N-representability conditions along a potential curve: starting from 6 electrons in 5 orbitals of the cation C[NH+]=NN with its N3–N4 bond stretched to 2.00 Å

We compare three geometries.
A. The cation CH₆N₃⁺ (SMILES C[NH+]=NN, with its heavy atoms numbered from the left), with its N3–N4 bond stretched from 1.27 to 2.00 Å. Bond lengths in Å: N2–N3 1.25.
B. The cation CH₆N₃⁺, with its N3–N4 bond stretched from 1.27 to 2.40 Å. Bond lengths in Å: N2–N3 1.25.
C. The cation CH₆N₃⁺, with its N3–N4 bond stretched from 1.27 to 2.90 Å. Bond lengths in Å: N2–N3 1.25.

We keep 6 electrons in 5 localized RHF/cc-pVDZ orbitals, and freeze the other 26. Filled in the mean field: 1 = σ(N3–N4), 2 = π(N2–N3), 3 = p(N4). Empty: 4 = π*(N2–N3), 5 = σ*(N3–N4).

H = Σ h_pq E_pq + ½ Σ (pq|rs)(E_pq E_rs − δ_qr E_ps), where E_pq = a_p†a_q + b_p†b_q, and a and b annihilate up and down electrons. Our bounds are for this finite model, defined by these rounded integrals, with h_pq = h_qp, (pq|rs) = (qp|rs) = (rs|pq) and all others zero. Repulsion integrals under 3 were replaced by their mean field. All energies are in millihartree. H leaves out the nuclear repulsion and the frozen electrons' energy, which change with the geometry, so only the gaps can be compared between geometries. Each integral is given at A/B/C.
h11 = −2825/−2546/−2358, h22 = −2488/−2414/−2348, h33 = −2468/−2324/−2199, h44 = −2287/−2203/−2133, h55 = −2570/−2430/−2294, h15 = 24/17/4, h23 = −33/−15/−3, h24 = 195/168/149, h34 = −3/2/−1
(11|11) = 555/503/484, (11|22) = 364/364/369, (11|33) = 396/334/278, (11|44) = 436/436/449, (11|55) = 528/449/378, (22|22) = 555/555/556, (22|33) = 204/175/150, (22|44) = 530/529/525, (22|55) = 316/275/233, (33|33) = 655/671/679, (33|44) = 231/193/164, (33|55) = 517/524/536, (44|44) = 585/592/597, (44|55) = 381/326/274, (55|55) = 602/571/565
(12|12) = 10/10/10, (13|13) = 16/10/8, (14|14) = 19/18/18, (15|15) = 182/171/157, (24|24) = 162/161/157, (25|25) = 6/4/3, (34|34) = 9/0/0, (35|35) = 26/27/29, (45|45) = 14/10/7
(11|15) = 58/79/100, (11|23) = 10/3/0, (11|24) = −97/−93/−93, (11|34) = −3/−3/0, (22|15) = 106/110/111, (22|23) = −4/0/0, (22|24) = 50/53/58, (22|34) = −29/−11/−3, (33|15) = −153/−163/−167, (33|24) = −32/−24/−17, (33|34) = 49/21/7, (44|15) = 140/148/151, (44|23) = 4/0/0, (44|24) = −43/−46/−51, (44|34) = −31/−12/−4, (55|15) = −47/−79/−107, (55|23) = 5/0/0, (55|24) = −81/−62/−46, (55|34) = 19/10/4
(12|13) = 4/0/0, (12|14) = −13/−12/−12, (12|25) = 7/6/5, (12|45) = −11/−9/−7, (13|14) = −4/0/0, (13|35) = −18/−16/−14, (13|45) = −5/0/0, (14|25) = −10/−8/−7, (14|45) = 15/13/11, (15|23) = 6/0/0, (15|24) = −48/−47/−45, (15|34) = −30/−12/−4, (23|24) = −14/−5/0, (25|45) = −8/−6/−4

We want one set of conditions that bounds the energy E of the lowest singlet well at all three geometries. Which are needed where? The variational 2-RDM (two-electron reduced density matrix) lower bound, or bootstrap, is a semidefinite program. Its unknowns are the one- and two-body moments (expectation values), and it minimizes ⟨H⟩ under conditions that the true state meets. The moments that it finds, the minimizer, need not be those of any state. They can be taken real, and averaged over spin rotations and the changes of orbitals' signs that leave H unchanged. We start with the sum rules ⟨N⟩ = 6, ⟨E_pq N⟩ = 6⟨E_pq⟩ and ⟨S²⟩ = 0, and with ⟨O†O⟩ ≥ 0 for every O that removes two electrons (the P condition), adds two (Q) or moves one (G). At each step we try further conditions, going on to larger ones, up to a limit, if none gains much. We shortlist them by their results, and from that list keep the cheapest that lowers the largest gap at least two thirds as much as the best.

For orbital 1, say, α1 = a1†a1, β1 = b1†b1, α1′ = 1 − α1, n1 = E11, m1 = 2 − n1, S1 is its spin, and z1, s1 and d1 project on zero, single and double occupation. Numbers are computed in floating point unless they are called proved. Proved bounds are rounded outwards. Unproved energies and gains can be off by 1 in their last digit, as we round them so that they add up. Working uses the printed numbers, an expectation value given without working uses the unrounded moments, and a 0 may be a small number rounded.

The upper bounds come from trial states. Their main configurations are given as the number of electrons in each orbital, with their weights rounded down.
At A, the lowest singlet eigenvector is at −10077.286, with 22200 88.3%, 02202 3.7%, 20220 3.5%, 12111 1.3%, 22110 1.1%, 11211 0.50%.
At B, the lowest singlet eigenvector is at −9477.132, with 22200 84.6%, 02202 6.1%, 20220 3.4%, 12201 1.8%, 12111 0.78%, 11211 0.74%.
At C, the lowest singlet eigenvector is at −9032.555, with 22200 79.4%, 02202 7.8%, 12201 5.1%, 20220 3.1%, 11211 1.0%, 22002 1.0%.

Step 1. P, Q and G leave gaps of 7.174, 16.024 and 30.922.

We look at A. We show a few of the moments, rounded, in units of 10⁻⁴. We mostly pick ones that differ a lot from the trial state's, or that a test below depends on.
moment | meaning | trial state | minimizer
d4 | π*(N2–N3) doubly occupied | 389 | 397
m3 | holes in p(N4) | 315 | 674
m2n4 | holes in π(N2–N3) times electrons in π*(N2–N3) | 1600 | 1711
n4n5 | electrons in π*(N2–N3) times electrons in σ*(N3–N4) | 290 | 906
S4·S5 | spin correlation of π*(N2–N3) and σ*(N3–N4) | −48 | −166
E51 | an electron from σ(N3–N4) to σ*(N3–N4) | −991 | −971
E41E52 | electrons from σ(N3–N4) to π*(N2–N3) and from π(N2–N3) to σ*(N3–N4) | 325 | 1001
Against the trial state, the minimizer changes the terms of H that move no electrons by +12.83. Among the others, it saves most on moving an electron from σ(N3–N4) to σ*(N3–N4) (−9.34), then two electrons from σ(N3–N4) and π(N2–N3) to π*(N2–N3) and σ*(N3–N4) (−3.99), then two electrons from σ(N3–N4) and p(N4) to π*(N2–N3) and σ*(N3–N4) (−3.80).
With K = n4 + n5 electrons excited, ⟨K(K − 1)⟩/⟨K⟩ would be 1 for double excitations alone. It is 1.00 in the trial state and 1.27 in the minimizer, whose excitations come in larger bunches.

To find the numbered tests, we scan thousands of simple inequalities at the minimizer, and pick a few that it breaks, favouring short ones with a large estimated gain.

(1) X = n4 − m2, the electrons in π(N2–N3) and π*(N2–N3) less 2, takes integer values, so X² ≥ X.
⟨X⟩ = ⟨n4 − m2⟩ = 1341 − 877 = 464
⟨X²⟩ = ⟨m2 + n4 + 2 z2 + 2 d4 − 2 m2n4⟩ = 877 + 1341 + 2(388) + 2(397) − 2(1711) = 366
⟨½X(X − 1)⟩ = ½(366) − ½(464) = −49, which is impossible. The trial state gives 4.8.

We look at B. The unit is now 10⁻³.
moment | meaning | trial state | minimizer
m3 | holes in p(N4) | 26 | 141
z1 | σ(N3–N4) empty | 66 | 85
S1·S4 | spin correlation of σ(N3–N4) and π*(N2–N3) | 2 | 27
S3·S4 | spin correlation of p(N4) and π*(N2–N3) | −11 | −59
E51 | an electron from σ(N3–N4) to σ*(N3–N4) | −150 | −133
Against the trial state, the minimizer changes the terms of H that move no electrons by +10.32. Among the others, it saves most on moving an electron from σ(N3–N4) to σ*(N3–N4) (−14.37), then a pair from σ(N3–N4) to σ*(N3–N4) (−6.09).
⟨K(K − 1)⟩/⟨K⟩ is 1.42, against 1.02 in the trial state.

(2) The spin of π*(N2–N3) can couple to σ(N3–N4) only while that holds one electron, and S1·S4 is −¾ in a singlet and ¼ in a triplet. So S1·S4 ≤ ¼ s1.
⟨¼ s1 − S1·S4⟩ = ¼(47) − 27 = −15.25, which is impossible. The trial state gives 6.5. Mixing in 15.25/21.75 ≈ 70% of the trial state would repair it, so alone it can close at most that much of the gap.

We look at C.
moment | meaning | trial state | minimizer
m3 | holes in p(N4) | 26 | 317
m1m3 | holes in σ(N3–N4) times holes in p(N4) | 3 | 282
m3n5 | holes in p(N4) times electrons in σ*(N3–N4) | 45 | 524
S3·S4 | spin correlation of p(N4) and π*(N2–N3) | −3 | −117
E51 | an electron from σ(N3–N4) to σ*(N3–N4) | −213 | −187
Against the trial state, the minimizer changes the terms of H that move no electrons by −12.97. Among the others, it saves most on moving an electron from σ(N3–N4) to σ*(N3–N4) (−11.17), then a pair from σ(N3–N4) to σ*(N3–N4) (−7.74).
⟨K(K − 1)⟩/⟨K⟩ is 1.46, against 0.98 in the trial state.

(3) An orbital that is empty or doubly occupied acts as a spin ½ (Anderson's pseudospin), which adding a pair flips. W = ¼[(n1 − 1)(n3 − 1) + (E13² + E31²)] is a product of the pseudospins of σ(N3–N4) and p(N4). It is ¼ or −¾ if neither is singly occupied, and otherwise 0. So W ≤ ¼(1 − s3).
⟨¼(1 − s3) − W⟩ = ⟨¼ m1 + ½ z3 − ¼ m1m3 − ½ E31²⟩ = ¼(352) + ½(21) − ¼(282) − ½(101) = −22.5, which is impossible. The trial state gives 35. So alone it can close at most 22.5/57.5 ≈ 39% of the gap.

(4) An odd number of electrons in σ(N3–N4), p(N4), π*(N2–N3) and σ*(N3–N4) leaves a net spin. With Y = m1 + m3 + n4 − n5 − 1 and T = S1 + S3 + S4 + S5, Y + 2Tz is odd, so its square is at least 1, and averaging over rotations gives 3Y² + 4T² ≥ 3.
⟨Y²⟩ = ⟨1 − m1 − m3 − n4 + 3 n5 + 2 z1 + 2 z3 + 2 d4 + 2 d5 + 2 m1m3 + 2 m1n4 − 2 m1n5 + 2 m3n4 − 2 m3n5 − 2 n4n5⟩ = 1000 − 352 − 317 − 238 + 3(534) + 2(129) + 2(21) + 2(41) + 2(200) + 2(282) + 2(285) − 2(650) + 2(159) − 2(524) − 2(321) = 939
⟨T²⟩ = ⟨¾ s1 + ¾ s3 + ¾ s4 + ¾ s5 + 2 S1·S3 + 2 S1·S4 + 2 S1·S5 + 2 S3·S4 + 2 S3·S5 + 2 S4·S5⟩ = ¾(94) + ¾(275) + ¾(157) + ¾(134) + 2(−52) + 2(29) + 2(−40) + 2(−117) + 2(−39) + 2(−23) = 11
⟨3Y² + 4T² − 3⟩ = 3(939) + 4(11) − 3000 = −139, which is impossible. The trial state gives 9.9.

Erdahl's T1 condition is ⟨O†O + OO†⟩ ≥ 0 for any sum O of products of three annihilators. The three-body terms cancel. T2 is like T1, but for products of a creator followed by two annihilators. Braces limit O to some orbitals. Three sets in braces give the orbitals for each of O's three factors. Doublet or quartet limits O to that spin. We can ask that a few orbitals have a positive reduced density matrix, with only the electron numbers and spins that the other orbitals can complete. Its higher moments are new unknowns, shared with any other condition on those orbitals.
A condition's cost is its number of Lagrange multipliers: one for an equation or inequality, and r(r + 1)/2 for each spin block with r rows, which makes 1000 for P, Q and G. Its gain is the rise in the bound when we add it and solve again.
To search for good orbitals for a type of condition, we estimate the gains of many choices at one geometry, solve with up to three of the most promising, and list the best at that geometry. Other candidates may just take the orbitals of a numbered test. In all we solve with 15 conditions, and list 11.
condition | cost | gain at A | gain at B | gain at C | largest gap
(2) alone | 1 | 0.036 | 0.665 | 0.027 | 30.895
(4) alone | 1 | 0.073 | 0.182 | 0.411 | 30.511
(3) alone | 1 | 0.000 | 0.000 | 0.241 | 30.681
T1 on {2,4} | 3 | 0.135 | 0.246 | 0.541 | 30.381
(1) for every choice of orbitals | 10 | 0.301 | 0.400 | 0.559 | 30.363
T2 on {1}†{3}{1,5} | 13 | 0.000 | 0.336 | 0.262 | 30.660
density matrix of {2,4} | 15 | 0.301 | 0.400 | 0.579 | 30.343
(4) for every choice of orbitals | 20 | 0.073 | 0.182 | 0.411 | 30.511
quartet T2 on {1,5}†{1,5}{3,5} | 21 | 0.242 | 3.163 | 6.680 | 24.242
quartet T2 on {1,2}†{1,4,5}{2,4,5} | 78 | 1.254 | 0.956 | 0.083 | 30.839
T1 on {4}{1,2,5}{1,2,4,5} | 84 | 0.642 | 2.453 | 6.293 | 24.629
We keep quartet T2 on {1,5}†{1,5}{3,5}, and the gaps become 6.932, 12.861 and 24.242.

Step 2. The largest gap is at C.
moment | meaning | trial state | minimizer
m3 | holes in p(N4) | 26 | 418
m2n4 | holes in π(N2–N3) times electrons in π*(N2–N3) | 177 | 219
m3n5 | holes in p(N4) times electrons in σ*(N3–N4) | 45 | 553
S3·S4 | spin correlation of p(N4) and π*(N2–N3) | −3 | −160
E51 | an electron from σ(N3–N4) to σ*(N3–N4) | −213 | −270
⟨K(K − 1)⟩/⟨K⟩ is 1.26, against 0.98 in the trial state.

(5) This tests the amplitude for moving a pair from σ(N3–N4) to π*(N2–N3) with the T1 operators u = a2a4b4 and v = a1b1a2, writing (u,v) for ⟨u†v + vu†⟩.
(u,u) = ⟨α2α4β4 + α2′α4′β4′⟩ = ⟨½ m2 + d4 − ½ m2n4⟩ = ½(114) + 34 − ½(219) = −18.5, which is already impossible
(v,v) = ⟨α1β1α2 + α1′β1′α2′⟩ = ⟨1 − m1 − ½ m2 + z1 + ½ m1m2⟩ = 1000 − 372 − ½(114) + 103 + ½(85) = 716.5
(u,v) = ⟨a4†b4†b1a1⟩ = ⟨½ E41²⟩ = ½(−46) = −23
For O = 20u + v, (O,O) = 400(−18.5) + 716.5 + 40(−23) = −7603.5, which is impossible. The trial state gives 333.

(6) An odd number of electrons in σ(N3–N4) and σ*(N3–N4) leaves a net spin. With Y = m1 + 2 m3 − n5 − 1 and T = S1 + S5, Y + 2Tz is odd, so 3Y² + 4T² ≥ 3.
⟨Y²⟩ = ⟨1 − m1 + 3 n5 + 2 z1 + 8 z3 + 2 d5 + 4 m1m3 − 2 m1n5 − 4 m3n5⟩ = 1000 − 372 + 3(584) + 2(103) + 8(14) + 2(182) + 4(291) − 2(652) − 4(553) = 710
⟨T²⟩ = ⟨¾ s1 + ¾ s5 + 2 S1·S5⟩ = ¾(166) + ¾(220) + 2(−70) = 149.5
⟨3Y² + 4T² − 3⟩ = 3(710) + 4(149.5) − 3000 = −272, which is impossible. The trial state gives 34.

We solve with 12 conditions, and list 8.
condition | cost | gain at A | gain at B | gain at C | largest gap
(6) alone | 1 | 0.000 | 0.038 | 0.109 | 24.133
T2 on {3}†{2}{4} | 4 | 0.000 | 0.038 | 0.109 | 24.133
T1 on {1,2,4} | 37 | 0.407 | 1.387 | 3.182 | 21.060
quartet T1 | 55 | 0.000 | 0.000 | 0.000 | 24.242
T1 on {4}{1,2}{1,2,4,5} | 61 | 0.683 | 2.291 | 4.509 | 19.733
quartet T2 on {1,2,3,4}†{2,5}{4,5} | 78 | 0.778 | 0.695 | 0.138 | 24.104
quartet T2 on {4,5}†{1,4,5}{3,4,5} | 78 | 0.000 | 0.070 | 0.273 | 23.969
density matrix of {1,3,5} | 91 | 2.072 | 7.658 | 19.034 | 5.208
We keep the density matrix of {1,3,5}, and the gaps become 4.860, 5.203 and 5.208.

Step 3. The largest gap is at C. The unit is now 10⁻⁴.
moment | meaning | trial state | minimizer
m3 | holes in p(N4) | 260 | 633
m1m2 | holes in σ(N3–N4) times holes in π(N2–N3) | 387 | 764
m1n4 | holes in σ(N3–N4) times electrons in π*(N2–N3) | 428 | 917
S3·S4 | spin correlation of p(N4) and π*(N2–N3) | −33 | −156
E51 | an electron from σ(N3–N4) to σ*(N3–N4) | −2133 | −2219
⟨K(K − 1)⟩/⟨K⟩ is 1.15, against 0.98 in the trial state.

(7) This tests the amplitude for moving two electrons from σ(N3–N4) and π*(N2–N3) to π(N2–N3) and σ*(N3–N4) with the T1 operators u = a1b4a5, v = b1a4a5 and w = a2a5b5.
(u,u) = ⟨α1β4α5 + α1′β4′α5′⟩ = ⟨½ m1 − ¼ m1n4 − ¼ m1n5 + ¼ n4n5 − ⅓ S1·S4 + ⅓ S1·S5 − ⅓ S4·S5⟩ = −2, which is already impossible
(v,v) = ⟨β1α4α5 + β1′α4′α5′⟩ = ⟨½ m1 − ¼ m1n4 − ¼ m1n5 + ¼ n4n5 − ⅓ S1·S4 − ⅓ S1·S5 + ⅓ S4·S5⟩ = 282
(w,w) = ⟨α2α5β5 + α2′α5′β5′⟩ = ⟨½ m2 + d5 − ½ m2n5⟩ = 1175
(u,v) = ⟨−a1†b4†b1a4⟩ = ⟨⅔ S1·S4⟩ = 67
(u,w) = ⟨−a2†b5†b4a1⟩ = ⟨−⅓ E21E54 − ⅙ E51E24⟩ = −242
(v,w) = ⟨a2†b5†b1a4⟩ = ⟨⅙ E21E54 + ⅓ E51E24⟩ = −50
For O = 6u − v + w, (O,O) = 36(−2) + 282 + 1175 − 12(67) + 12(−242) − 2(−50) = −2223, which is impossible. The trial state gives 383.

(8) This tests the amplitude for moving two electrons from σ(N3–N4) and π*(N2–N3) to π(N2–N3) and σ*(N3–N4) with the T2 operators u = E21a5, v = E25a1 and w = E45a5.
(u,u) = ⟨m1 − ½ m1m2 − ½ m1n5 + ½ m2n5 − 2 S1·S2⟩ = 487
(v,v) = ⟨m1 − ½ m1m2 − ½ m1n5 + ½ m2n5 − 2 S2·S5⟩ = 244
(w,w) = ⟨½ n4 + d5 − ½ n4n5⟩ = 1213
(u,v) = ⟨−½ m1 + ¼ m1m2 + ¼ m1n5 − ¼ m2n5 + S1·S2 − S1·S5 + S2·S5⟩ = 332
(u,w) = ⟨½ E21E54⟩ = 534
(v,w) = ⟨−½ E21E54 − ½ E51E24⟩ = −192
For O = 2u − 2v − w, (O,O) = 4(487) + 4(244) + 1213 − 8(332) − 4(534) + 4(−192) = −1423, which is impossible. The trial state gives 367. So alone it can close at most 1423/1790 ≈ 79% of the gap.

T2′ extends T2 by letting each of its two squares add its own single annihilators, on any of the same orbitals, to O.
We solve with 21 conditions, and list 12. From a long list like this one we also drop some at random, but never the best of all at that geometry.
condition | cost | gain at A | gain at B | gain at C | largest gap
(8) alone | 1 | 0.201 | 0.261 | 0.255 | 4.953
(7) with any coefficients | 6 | 0.302 | 0.512 | 0.434 | 4.774
T2 on {2,4}†{5}{1,5} | 24 | 0.273 | 0.399 | 0.389 | 4.819
T1 on {4}{1,5}{2,4} | 24 | 0.389 | 0.837 | 1.002 | 4.471
T1 on {5}{1,2}{4,5} | 24 | 0.367 | 0.568 | 0.459 | 4.749
T1 on {1,2,4} | 37 | 0.034 | 0.042 | 0.049 | 5.161
quartet T2 on {1,2}†{1,4,5}{2,4,5} | 78 | 0.971 | 1.115 | 1.109 | 4.099
T2′ on {1,2} | 81 | 0.000 | 0.000 | 0.000 | 5.208
T2′ on {1,5}†{4}{2,4} | 108 | 0.712 | 0.860 | 0.780 | 4.428
T1 on {4}{1,2}{1,2,3,4,5} | 120 | 0.764 | 1.210 | 1.617 | 4.096
T1 on {1,2,4,5} | 220 | 1.206 | 1.638 | 2.118 | 3.654
quartet T2 on {1,2,3,4}†{1,4,5}{2,4,5} | 300 | 1.700 | 1.959 | 1.910 | 3.298
We keep T1 on {1,2,4,5}, and the gaps become 3.654, 3.565 and 3.090.

The non-parallelity error, the largest gap less the smallest, has gone from 23.748 to 0.564. For comparison, P, Q and G would leave 3.654, 9.607 and 21.271 with all of T1 at a cost of 875, or 0.586, 1.998 and 12.704 with all of T2′ at a cost of 10455.

For the conditions that we kept, the Lagrange multipliers write H as a constant plus terms with nonnegative expectation values (a sum-of-squares certificate, too long to print). Rounding them and the trial states, checking in exact arithmetic and rounding the result outwards proves −10080.940 ≤ E(A) ≤ −10077.286, −9480.698 ≤ E(B) ≤ −9477.132 and −9035.646 ≤ E(C) ≤ −9032.555.
Evaluating the certificate in the trial state shows where the remaining gap at A is, rounded so as to add up: 0.160 in P, 0.799 in Q, 2.069 in G, 0.349 in the density matrix of {1,3,5} and 0.277 in T1 on {1,2,4,5}. The other condition has under 0.001.